Combining N-representability conditions on a budget: 7 electrons in 6 orbitals of the radical [CH]=C1CN1

The radical C₃H₄N (SMILES [CH]=C1CN1, with its heavy atoms numbered from the left). Bond lengths in Å: C1–C2 1.26; C1–H5 1.06. We keep 7 electrons in 6 delocalized ROHF/6-31G orbitals of the doublet, named by their main parts, and freeze the other 22. Filled in the mean field: 1 = σ(C1–H5), 2 = sp(N) − π(C1–C2), 3 = sp(N) + π(C1–C2). Half filled: 4 = sp(C1). Empty: 5 = π*(C1–C2), 6 = σ*(C1–H5).

H = Σ h_pq E_pq + ½ Σ (pq|rs)(E_pq E_rs − δ_qr E_ps), where E_pq = a_p†a_q + b_p†b_q, and a and b annihilate up and down electrons. Our bounds are for this finite model, defined by these rounded integrals, with h_pq = h_qp, (pq|rs) = (qp|rs) = (rs|pq) and all others zero. Repulsion integrals under 8 were replaced by their mean field. All energies are in millihartree.
h11 = −2930, h22 = −2331, h33 = −2437, h44 = −2484, h55 = −2210, h66 = −1949, h14 = −23, h16 = −288, h23 = 111, h24 = 30, h25 = 37, h34 = 14, h35 = −188, h45 = 1, h46 = 37
(11|11) = 696, (11|22) = 186, (11|33) = 356, (11|44) = 460, (11|55) = 397, (11|66) = 653, (22|22) = 595, (22|33) = 342, (22|44) = 236, (22|55) = 314, (22|66) = 186, (33|33) = 414, (33|44) = 383, (33|55) = 439, (33|66) = 349, (44|44) = 537, (44|55) = 417, (44|66) = 445, (55|55) = 505, (55|66) = 387, (66|66) = 666
(13|13) = 22, (14|14) = 46, (15|15) = 32, (16|16) = 154, (23|23) = 102, (25|25) = 38, (34|34) = 17, (35|35) = 123, (36|36) = 13, (45|45) = 19, (46|46) = 30, (56|56) = 19
(11|14) = −16, (11|16) = 19, (11|23) = −71, (11|24) = −14, (11|25) = −19, (11|35) = 124, (11|46) = 28, (22|16) = 26, (22|23) = 135, (22|24) = 13, (22|25) = −32, (22|35) = −84, (22|46) = −18, (33|16) = 72, (33|23) = −39, (33|25) = 10, (33|35) = 10, (33|46) = −19, (44|14) = 39, (44|16) = 96, (44|23) = −65, (44|24) = −16, (44|25) = −11, (44|35) = 93, (55|14) = 9, (55|16) = 86, (55|23) = −77, (55|24) = −10, (55|25) = 35, (55|46) = −17, (66|14) = −25, (66|16) = −12, (66|23) = −68, (66|24) = −13, (66|25) = −17, (66|35) = 115, (66|46) = 25
(13|15) = 26, (13|36) = 14, (13|45) = 8, (13|56) = 18, (14|16) = 24, (14|35) = 10, (14|46) = 18, (15|34) = 8, (15|36) = 17, (15|45) = 12, (15|56) = 22, (16|23) = −19, (16|35) = 36, (16|46) = −27, (23|24) = 11, (23|25) = −39, (23|35) = −25, (25|35) = −40, (34|45) = 16, (35|46) = 8, (36|56) = 15

What is the best lower bound on the energy E of the lowest doublet that we can find, if the conditions that we add to P, Q and G may cost 1200 in all? The variational 2-RDM (two-electron reduced density matrix) lower bound, or bootstrap, is a semidefinite program. Its unknowns are the one- and two-body moments (expectation values), and it minimizes ⟨H⟩ under conditions that the true state meets. The moments that it finds, the minimizer, need not be those of any state. They can be taken real, and averaged over spin rotations. For an open shell, averaging over rotations makes the program smaller but the bound weaker. We start with the sum rules ⟨N⟩ = 7, ⟨E_pq N⟩ = 7⟨E_pq⟩ and ⟨S²⟩ = ¾, and with ⟨O†O⟩ ≥ 0 for every O that removes two electrons (the P condition), adds two (Q) or moves one (G).

For orbital 1, say, α1 = a1†a1, β1 = b1†b1, α1′ = 1 − α1, n1 = E11, m1 = 2 − n1, q1 = n1 − 1, S1 is its spin, and z1, s1 and d1 project on zero, single and double occupation. A configuration lists the number of electrons in each orbital. The upper bound comes from a trial state, here the lowest doublet eigenvector, at −10836.242. Its main configurations, with their weights rounded down, are 222100 95.1%, 220120 2.4%, 221110 0.62%, 022102 0.62%, 211120 0.49%, 121111 0.18%. Numbers are computed in floating point unless they are called proved. Proved bounds are rounded outwards. Unproved energies and gains can be off by 1 in their last digit, as we round them so that they add up. Working uses the printed numbers, an expectation value given without working uses the unrounded moments, and a 0 may be a small number rounded.

P, Q and G give −10842.093, which leaves a gap of 5.851. We show a few of the moments, rounded, in units of 10⁻⁴. We mostly pick ones that differ a lot from the trial state's, or that a test below depends on.
moment | meaning | trial state | minimizer
d5 | π*(C1–C2) doubly occupied | 311 | 363
d6 | σ*(C1–H5) doubly occupied | 69 | 102
m1n5 | holes in σ(C1–H5) times electrons in π*(C1–C2) | 45 | 178
m1q4 | holes in σ(C1–H5) times excess electrons in sp(C1) | 5 | −25
S3·S4 | spin correlation of orbital 3 and sp(C1) | −26 | 4
E61² | a pair from σ(C1–H5) to σ*(C1–H5) | −1603 | −1790
E43E54 | electrons from orbital 3 to sp(C1) and from sp(C1) to π*(C1–C2) | −1080 | −1561
Against the trial state, the minimizer changes the terms of H that move no electrons by +7.15. Among the others, it saves most on moving a pair from σ(C1–H5) to σ*(C1–H5) (−2.88), then an electron from orbital 3 to π*(C1–C2) (−1.99), then a pair from σ(C1–H5) to π*(C1–C2) (−1.51).

Erdahl's T1 condition is ⟨O†O + OO†⟩ ≥ 0 for any sum O of products of three annihilators. The three-body terms cancel. T2 is like T1, but for products of a creator followed by two annihilators. The negative eigenvalues of the whole T1 matrix, over spin orbitals, add up to −1126 in those units, with most weight on products of the orbitals 345 (21%), 156 (12%), 146 (11%) and 135 (8%). Those of T2 add up to −5225, led by 5†45 (7%), 5†35 (6%), 3†34 (5%) and 3†35 (5%).

To find the numbered tests, we scan thousands of simple inequalities at the minimizer, and pick a few that it breaks, favouring short ones with a large estimated gain.

(1) An orbital that is empty or doubly occupied acts as a spin ½ (Anderson's pseudospin), which adding a pair flips. W = ¼[(n1 − 1)(n4 − 1) + (E14² + E41²)] is a product of the pseudospins of σ(C1–H5) and sp(C1). It is ¼ or −¾ if neither is singly occupied, and otherwise 0. So W ≤ ¼(1 − s4).
⟨¼(1 − s4) − W⟩ = ⟨¼ − ¼ q4 − ¼ s4 + ¼ m1q4 − ½ E41²⟩ = 2500 − ¼(30) − ¼(9968) + ¼(−25) − ½(5) = −8.25, which is impossible. The trial state gives 3.7.

(2) An odd number of electrons in π*(C1–C2) leaves a net spin. With Y = n5 − 1 and T = S5 + 2 S6, Y + 2Tz is odd, so its square is at least 1, and averaging over rotations gives 3Y² + 4T² ≥ 3.
⟨Y²⟩ = ⟨1 − n5 + 2 d5⟩ = 10000 − 760 + 2(363) = 9966
⟨T²⟩ = ⟨¾ s5 + 3 s6 + 4 S5·S6⟩ = ¾(34) + 3(8) + 4(−10) = 9.5
⟨3Y² + 4T² − 3⟩ = 3(9966) + 4(9.5) − 30000 = −64, which is impossible. The trial state gives 170. Mixing in 64/234 ≈ 27% of the trial state would repair it, so alone it can close at most that much of the gap.

(3) This tests the amplitude for moving an electron from orbital 3 to π*(C1–C2) with the T2 operators u = E43a5, v = E43a3 and w = E45a5, writing (u,v) for ⟨u†v + vu†⟩.
(u,u) = ⟨½ m3 + ½ n5 + ½ m3q4 − ½ m3n5 − ½ q4n5 − 2 S3·S4⟩ = ½(708) + ½(760) + ½(48) − ½(1340) − ½(29) − 2(4) = 65.5
(v,v) = ⟨½ − ½ m3 − ½ q4 + z3 + ½ m3q4⟩ = 5000 − ½(708) − ½(30) + 303 + ½(48) = 4958
(w,w) = ⟨½ + ½ q4 − ½ n5 + d5 − ½ q4n5⟩ = 5000 + ½(30) − ½(760) + 363 − ½(29) = 4983.5
(u,v) = ⟨−½ E53m3 − ½ E53q4 − ½ E43E54⟩ = −½(14) − ½(−5) − ½(−1561) = 776
(u,w) = ⟨½ E53n5 + ½ E43E54⟩ = ½(28) + ½(−1561) = −766.5
(v,w) = ⟨½ E53²⟩ = ½(−3190) = −1595
For O = 8u − v + w, (O,O) = 64(65.5) + 4958 + 4983.5 − 16(776) + 16(−766.5) − 2(−1595) = −7356.5, which is impossible. The trial state gives 4751.

(4) This tests the amplitude for moving an electron from orbital 3 to π*(C1–C2) with the T2 operators u = b5†a3a5, v = b6†a3a6 and w = b4†a4a5.
(u,u) = ⟨α3α5β5′ + α3′α5′β5⟩ = ⟨½ n5 − d5 + ⅔ S3·S5⟩ = ½(760) − 363 + ⅔(5) ≈ 20.3
(v,v) = ⟨α3α6β6′ + α3′α6′β6⟩ = ⟨½ n6 − d6 + ⅔ S3·S6⟩ = ½(212) − 102 + ⅔(1) ≈ 4.7
(w,w) = ⟨α4β4′α5 + α4′β4α5′⟩ = ⟨½ s4 + ⅔ S4·S5⟩ = ½(9968) + ⅔(−22) ≈ 4969
(u,v) = ⟨−a5†b6†b5a6⟩ = ⟨⅔ S5·S6⟩ = ⅔(−10) ≈ −6.7
(u,w) = ⟨−a4†b5†b4a3⟩ = ⟨−⅙ E53 − ⅙ E53q4 − ⅓ E43E54⟩ = −⅙(−112) − ⅙(−5) − ⅓(−1561) ≈ 540
(v,w) = 0
For O = 10u + 3v − w, (O,O) = 100(20.3) + 9(4.7) + 4969 + 60(−6.7) − 20(540) − 6(0) ≈ −4161, which is impossible. The trial state gives 2340. So alone it can close at most 4161/6501 ≈ 64% of the gap.

T2′ extends T2 by letting each of its two squares add its own single annihilators, on any of the same orbitals, to O. Braces limit O to some orbitals. Three sets in braces give the orbitals for each of O's three factors. Doublet or quartet limits O to that spin.
A condition's cost is its number of Lagrange multipliers: one for an equation or inequality, and r(r + 1)/2 for each spin block with r rows, which makes 2034 for P, Q and G. Its least eigenvalue is that of its matrix at the current minimizer, in the moments' units, with a row for each distinct product of operators. Its gain is the rise in the bound when we add it and solve again.
These are the candidates, each tried on its own. Some come from the tests. The others are of types drawn at random, with any orbitals picked from many choices for a large estimated gain, at this minimizer or at the one with another candidate added.
condition | cost | least eigenvalue | gain
(a) (2) alone | 1 | – | 0.018
(b) (4) alone | 1 | – | 0.464
(c) T2′ on {3,5}†{4}{2,3,4,5} | 274 | −144 | 1.026
(d) T2 on {1,3,5}†{3,4}{4,5} | 276 | −131 | 1.111
(e) quartet T2 on {1,4,5,6}†{1,5,6}{3,5,6} | 300 | −29 | 0.964
(f) quartet T2 on {3,4,5,6} | 300 | −46 | 0.738
(g) T2 on {1,6}†{1,6}{3,4,5} | 378 | −37 | 0.716
(h) T1 on {1,3,4}{1,3,6}{1,4,5,6} | 650 | −73 | 2.913

Do the gains add? We try some pairs.
conditions | cost | sum of their gains | gain together
(a) and (c) | 275 | 1.044 | 1.087
(a) and (d) | 277 | 1.129 | 1.169
(a) and (g) | 379 | 0.734 | 0.716
(b) and (c) | 275 | 1.490 | 1.026
(b) and (d) | 277 | 1.575 | 1.111
(b) and (h) | 651 | 3.377 | 2.926
(c) and (e) | 574 | 1.990 | 1.857
(c) and (f) | 574 | 1.764 | 1.313
(d) and (g) | 654 | 1.827 | 2.067
(e) and (g) | 678 | 1.680 | 1.387
(e) and (h) | 950 | 3.877 | 3.271
(g) and (h) | 1028 | 3.629 | 2.976
Of these pairs, (g) and (h) overlap most, by 0.653. (d) and (g) help each other most, by 0.240.

These are all the combinations that fit the budget and leave no room for another candidate.
conditions | cost | sum of their gains | gain together
(a), (b), (c), (d), (e) and (f) | 1152 | 4.321 | 2.057
(a), (b), (c), (d) and (g) | 930 | 3.335 | 2.221
(a), (b), (c), (e) and (g) | 954 | 3.188 | 2.429
(a), (b), (c), (f) and (g) | 954 | 2.962 | 2.288
(a), (b), (c) and (h) | 926 | 4.421 | 3.615
(a), (b), (d), (e) and (g) | 956 | 3.273 | 2.487
(a), (b), (d), (f) and (g) | 956 | 3.047 | 2.413
(a), (b), (d) and (h) | 928 | 4.506 | 3.574
(a), (b), (e), (f) and (g) | 980 | 2.900 | 1.998
(a), (b), (e) and (h) | 952 | 4.359 | 3.295
(a), (b), (f) and (h) | 952 | 4.133 | 3.174
(a), (b), (g) and (h) | 1030 | 4.111 | 3.005
(c), (d) and (h) | 1200 | 5.050 | 3.715
We keep (c), (d) and (h). Adding up the separate gains would have made the same choice.

The gap is now 2.136. What is still wrong with the minimizer?
moment | meaning | trial state | minimizer
z1 | σ(C1–H5) empty | 70 | 82
n5n6 | electrons in π*(C1–C2) times electrons in σ*(C1–H5) | 31 | 94
S2·S4 | spin correlation of orbital 2 and sp(C1) | −2 | 9
S3·S4 | spin correlation of orbital 3 and sp(C1) | −26 | −10
E51E63 | electrons from σ(C1–H5) to π*(C1–C2) and from orbital 3 to σ*(C1–H5) | −333 | −466
Against the trial state, the minimizer changes the terms of H that move no electrons by +2.83. Among the others, it saves most on moving two electrons from σ(C1–H5) and orbital 3 to π*(C1–C2) and σ*(C1–H5) (−1.12), then a pair from σ(C1–H5) to π*(C1–C2) (−0.64), then two electrons from orbitals 2 and 3 to π*(C1–C2) (−0.62).

The negative eigenvalues of T1 add up to −224, led by 345 (22%), 355 (9%), 126 (8%) and 136 (8%). Those of T2 add up to −1268, led by 5†16 (8%), 1†15 (6%), 1†16 (5%) and 4†35 (4%).

(5) Let T = S1 + S2 + S3, the spin of orbitals 1, 2 and 3, and R = S − T. They must couple to spin ½, so T·S = ½(S² + T² − R²) is 0 if T² = 0, and otherwise has these ranges: T² = ¾, −¼ to ¾; T² = 2, −½ to 1; T² = 15/4, −¾ to 5/4. So T² − T·S ≥ 0.
⟨T·R⟩ = ⟨S1·S4 + S1·S5 + S1·S6 + S2·S4 + S2·S5 + S2·S6 + S3·S4 + S3·S5 + S3·S6⟩ = −7 + 1 + 0 + 9 + (−1) + 3 + (−10) + 15 + (−1) = 9
With T·S = T² + T·R, ⟨T² − T·S⟩ = ⟨−T·R⟩ = −9, which is impossible. The trial state gives 15.2.

(6) An odd number of electrons in orbital 3 leaves a net spin. With Y = m3 − 1 and T = 2 S1 + S3, Y + 2Tz is odd, so 3Y² + 4T² ≥ 3.
⟨Y²⟩ = ⟨1 − m3 + 2 z3⟩ = 10000 − 660 + 2(252) = 9844
⟨T²⟩ = ⟨3 s1 + ¾ s3 + 4 S1·S3⟩ = 3(25) + ¾(156) + 4(−27) = 84
⟨3Y² + 4T² − 3⟩ = 3(9844) + 4(84) − 30000 = −132, which is impossible. The trial state gives 194.

Leaving out each addition in turn would lose 0.142, 0.100 and 2.545. For comparison, P, Q and G would leave 0.765 with all of T1 at a cost of 2695, or 0.072 with all of T2′ at a cost of 30201.

For the member of the multiplet with Sz = S, which S₊ annihilates, instead of the average over rotations, P, Q and G alone would cost 5772 and leave an energy gap of 2.363.

For the conditions that we kept, the Lagrange multipliers write H as a constant plus terms with nonnegative expectation values (a sum-of-squares certificate, too long to print). Rounding them and the trial state, checking in exact arithmetic and rounding the result outwards proves −10838.379 ≤ E ≤ −10836.242.
Evaluating the certificate in the trial state shows where the remaining gap is, rounded so as to add up: 0.120 in P, 0.146 in Q, 0.552 in G, 0.226 in T2′ on {3,5}†{4}{2,3,4,5}, 0.139 in T2 on {1,3,5}†{3,4}{4,5} and 0.953 in T1 on {1,3,4}{1,3,6}{1,4,5,6}.